Barta's bound for the Heisenberg model on a 17-site fragment of the honeycomb lattice

For 17 spins 1/2, H = Σ Sᵢ·Sⱼ over 19 bonds: 1–3, 2–3, 2–5, 3–6, 4–5, 5–8, 6–7, 6–9, 7–10, 8–9, 8–12, 9–13, 10–14, 11–12, 12–15, 13–14, 13–16, 15–16, 16–17. Bound the lowest energy E with total Sᶻ = 3/2, and the step from E to the lowest energy with Sᶻ = 5/2.

Bounds are rounded outwards (lower ones down, upper ones up) unless marked “about”. Errors and the step's range come from the printed bounds.

Rotating the sublattice {3,5,7,9,12,14,16} by π about z (Marshall) makes every exchange element −1/2, so E ≥ min Hψ/ψ for any ψ > 0 on the 19,448 configurations with 7 spins down. By Lieb–Mattis the ground state has spin (10 − 7)/2 = 3/2, so E is its energy. If a counts antiparallel bonds, ψ = 1 has Hψ/ψ = 4.75 − a. As a is at most 19 and averages 19×2×7×10/(17×16) = 665/68, −14.25 ≤ E ≤ −5.029.

Take ψ = tᵃ with t = 1.33. Exchanging an antiparallel bond's spins adds −½t^(the change in a) to the diagonal energy. The worst configuration at each a:
a | configurations | down spins of the worst | Hψ/ψ
19 | 1 | {3,5,7,9,12,14,16} | −4.75 − ½(6t⁻² + 6t⁻³ + 7t⁻⁴) ≥ −8.840
17 | 6 | {1,5,7,9,12,14,16} | −3.75 − ½(t² + 2t⁻¹ + 6t⁻² + 3t⁻³ + 5t⁻⁴) ≥ −8.519
16 | 36 | {3,5,6,10,12,13,16} | −3.25 − ½(4 + 4t⁻¹ + 6t⁻² + 2t⁻³) ≥ −8.875
15 | 162 | {3,5,7,8,12,14,16} | −2.75 − ½(t⁴ + 2 + 4t⁻¹ + 6t⁻² + 2t⁻³) ≥ −8.940
14 | 434 | {3,5,7,8,11,13,16} | −2.25 − ½(2t + 7 + 2t⁻¹ + 2t⁻² + t⁻³) ≥ −8.610
13 | 1148 | {1,5,7,8,12,14,16} | −1.75 − ½(t⁴ + t² + 2t + 2 + 2t⁻¹ + 4t⁻² + t⁻³) ≥ −8.625
12 | 2166 | {1,5,7,8,11,13,16} | −1.25 − ½(t² + 4t + 7) ≥ −8.295
11 | 3208 | {1,5,7,8,12,14,17} | −0.75 − ½(t⁴ + 2t² + 4t + 2 + 2t⁻²) ≥ −8.309
10 | 3566 | {1,5,8,9,10,13,16} | −0.25 − ½(2t⁴ + t² + 3t + 3 + t⁻²) ≥ −8.042
9 | 3426 | {3,4,6,9,11,13,16} | 0.25 − ½(t⁴ + 2t³ + 2t² + 2t + 2) ≥ −7.767
8 | 2618 | {3,4,6,9,11,13,14} | 0.75 − ½(2t⁴ + t³ + 3t² + t + 1) ≥ −7.374
7 | 1646 | {2,3,6,9,11,13,14} | 1.25 − ½(2t⁴ + 2t³ + 3t²) ≥ −6.885
6 | 747 | {1,4,5,8,9,13,14} | 1.75 − ½(3t⁴ + t³ + 2t²) ≥ −5.889
5 | 210 | {4…10} | 2.25 − ½(3t⁴ + t³ + t²) ≥ −4.505
4 | 69 | {4,6,7,9,10,13,14} | 2.75 − ½(3t⁴ + t²) ≥ −2.828
3 | 5 | {1…7} | 3.25 − ½(2t⁴ + t²) ≥ −0.764
So E ≥ −8.940. Raising t worsens the row a = 15, and lowering it a = 16. Numerically, those values of a hold 16% and 14% of the true state's weight.

For comparison, H is the sum of the stars of 2 and 3 bonds around {3,5,7,9,12,14,16}, with the minima −(2 + 2)/4 and −(3 + 2)/4, so E ≥ −2×1 − 5×1.25 = −8.25.

The eigenvector certifies −7.57000 ≤ E ≤ −7.56999. Barta's and Rayleigh's bounds, each optimized, with parameters counted after symmetry and errors relative to that upper end:
  tᵃ (1 parameter): −8.940 (18%) and −7.012 (7.4%)
  a factor per bond and site (19 parameters, 0.2 s): −8.094 (6.9%) and −7.271 (3.9%)
  + pairs at distance 2 (35 parameters, 0.5 s): −7.990 (5.5%) and −7.433 (1.8%)
  + all pairs (72 parameters, 2 s): −7.843 (3.6%) and −7.501 (0.91%)
Rayleigh's best t is about 1.608, and at its unrounded value Barta's bound is about −13.5.

With 6 spins down, such functions give [−7.185, −6.869]. So by them alone the step lies between −7.185 + 7.501 = 0.316 and −6.869 + 7.843 = 0.974. That sector's eigenvector certifies [−6.91635, −6.91634], and the two eigenvectors narrow the difference to [0.65364, 0.65366].